Is there a gap in a weighted Fredkin chain?

Each site of an infinite chain has the states |u⟩, |d⟩, and H = Σhᵢ, where hᵢ acts on 3 consecutive sites as P₁ + 2P₂ + P₃, with orthogonal projectors on
P₁: |udu⟩ − 3|uud⟩
P₂: 2|dud⟩ − |udd⟩
P₃: the span of |duu⟩, |ddu⟩
Bound Δ, the infimum of the positive spectrum over all finite defects and domain walls between zero-energy states.

All bounds are rounded outwards (lower ones down, upper ones up). The percentage width comes from the printed bounds, as does the percentage after “at least”, which is rounded down.

The moves conserve the count N(d). Up to period 3, the repeating patterns on which no term acts are u and d.

Upper bounds. H maps a finite defect in such patterns only to other shapes and positions of it, and any positive level among these is at least Δ (z is the Bloch phase per step, tried at ±1). A search of hundreds of defects for low levels gave these examples:
- …ddd uuu… cannot move. On it H = 2.
- …uuu d uuu… only hops, in steps of 1. On it 10H = 20 − 3z − 3z⁻¹. At z = 1 this is 7/5.
- …uuu ddd… reaches more than 1000 shapes. Keeping 3, 10, 40, 200, 1000 of them, always adding the narrowest neighbour (widths up to 3, 5, 7, 9, 11), and minimizing ⟨H²⟩/⟨H⟩, which ignores zero modes, gives Δ ≤ 0.916, 0.7034, 0.701248, 0.701238, 0.701238.

On 4 sites, h₁+h₂ splits the strings on which it acts into connected classes:
uuud uudu uduu: [[9,−3,0], [−3,10,−3], [0,−3,11]]/10, characteristic polynomial (x − 1)(100x² − 200x + 81), eigenvalues (10 − √19)/10, 1, (10 + √19)/10
uudd udud: [[13,−11], [−11,17]]/10, characteristic polynomial x² − 3x + 1, eigenvalues (3 − √5)/2, (3 + √5)/2
uddu duud dudu: [[14,0,−8], [0,19,−3], [−8,−3,17]]/10, characteristic polynomial 50x³ − 250x² + 377x − 159, eigenvalues 0.705, 1.83, 2.46
uddd dudd ddud: [[2,−4,0], [−4,10,−4], [0,−4,13]]/5, characteristic polynomial 25x³ − 125x² + 144x − 4, eigenvalues 0.0285, 1.74, 3.23
duuu (and 1 more with this spectrum): 1
dduu: 2

On 5 sites, h₁+h₂+h₃ has these lowest classes:
uuuud uuudu uuduu uduuu: [[9,−3,0,0], [−3,10,−3,0], [0,−3,20,−3], [0,0,−3,11]]/10, characteristic polynomial (x − 1)(50x³ − 200x² + 236x − 81), eigenvalues 0.612, 1, 1.22, 2.17
uuudd uudud uuddu uduud ududu: [[13,−11,0,0,0], [−11,26,0,−3,0], [0,0,23,0,−11], [0,−3,0,20,−3], [0,0,−11,−3,18]]/10, eigenvalues 0.652, 0.876, 1.98, 3.19, …
uuddd ududd uddud duudd dudud: [[13,−11,0,0,0], [−11,21,−8,0,0], [0,−8,30,0,−8], [0,0,0,23,−11], [0,0,−8,−11,33]]/10, eigenvalues 0.430, 1.45, 2.32, 3.36, …
udduu duuud duudu duduu: [[24,0,0,−8], [0,19,−3,0], [0,−3,20,−3], [−8,0,−3,27]]/10, characteristic polynomial 500x⁴ − 4500x³ + 14675x² − 20655x + 10628, eigenvalues 1.54, 1.79, 2.27, 3.40
udddu duddu dduud ddudu: [[14,−8,0,0], [−8,30,0,−8], [0,0,29,−3], [0,−8,−3,27]]/10, characteristic polynomial 250x⁴ − 2500x³ + 8825x² − 12810x + 6239, eigenvalues 1.00, 2.18, 2.95, 3.86
udddd duddd ddudd dddud: [[2,−4,0,0], [−4,10,−4,0], [0,−4,15,−4], [0,0,−4,13]]/5, characteristic polynomial 25x⁴ − 200x³ + 503x² − 404x + 12, eigenvalues 0.0309, 1.63, 2.46, 3.88
duuuu (and 1 more with this spectrum): 1

A short certificate, checked exactly, is M = 0.34{h₁,h₂} + 0.66{h₂,h₃} + {h₁,h₃} + ΣᵢΣ_P aᵢ(P) g(P) Pᵢ ≥ 0, where h = Σg(P) P:
projector | g | a₁, a₂, a₃ | g − Σa
P₁ | 1 | 0.25, 0.3, 0.17 | 0.28
P₂ | 2 | 0.18, 1, 0.54 | 0.28
P₃ | 1 | 0.3, 0.4, 0.02 | 0.28
The anticommutators have total weight 1 at each distance up to 2, as in H², and farther terms commute and have products ≥ 0. So the translates of M add up to at most H² − 0.28H, and Δ ≥ 0.28.

Lower bounds. Let εₘ be the least nonzero level of m consecutive terms with open ends. Terms more than 2 apart commute, so their products are ≥ 0, and ‖h‖ ≤ 2. Squaring the block and adding its translates, as Knabe did, then gives Δ ≥ (mεₘ − 2² × 2)/(m − 2), which no length below makes positive. More flexibly, a semidefinite program makes Σᵢⱼhᵢhⱼ/(m − |i − j|) − γΣhᵢ/m + Y⊗1 − 1⊗Y ≥ 0 on the block, where Y acts on the excited states of m − 1 terms, within each class of strings that they connect. Over all translates Y cancels and only distant products are missing, so H² ≥ γH and Δ ≥ γ.
m | largest matrix | εₘ ≥ | in the class of | unknowns in Y | γ | seconds
3 | 5 | 0.0308 | udddd | 24 | 0.609 | 0.05
4 | 9 | 0.0310 | uddddd | 74 | 0.6930 | 0.08
5 | 14 | 0.0310 | udddddd | 230 | 0.6999 | 0.1
6 | 28 | 0.0310 | uddddddd | 762 | 0.70111 | 0.3
7 | 48 | 0.0310 | udddddddd | 2576 | 0.701225 | 3
8 | 90 | 0.0310 | uddddddddd | – | not run | 0.08
9 | 165 | 0.0310 | udddddddddd | – | not run | 0.2

What mattered at m = 6. Each version of that inequality is limited by a worst block state (uncertified), whose products at distance 0, 1, … add up to about the best γ, in units of its energy. With Y = 0 it has 51, 46, 3, <1, ≈0, ≈0% of its energy on successive terms, whereas Y forces equal shares.
version | % of its energy in the leading parts of h | products by distance | γ
Y = 0 | P₂: 52, P₃: 48 | 1.524, −1.965, 0.227, ≈0, ≈0, ≈0 | none
no products beyond distance 2 | P₁: 92, P₂: 5, P₃: 3 | 1.047, −0.477, 0.053 | 0.623
full | P₁: 93, P₃: 4, P₂: 3 | 1.031, −0.456, 0.058, 0.061, 0.006, 0.001 | 0.70111

So 0.701225 ≤ Δ ≤ 0.701238, a width of 0.0019% of the upper bound. The level ε₉ ≤ 0.0311, with 54, 42, 4, <1, ≈0, ≈0, ≈0, ≈0, ≈0% of its energy on successive terms, lies at least 95% below Δ: the ends put it inside the bulk gap.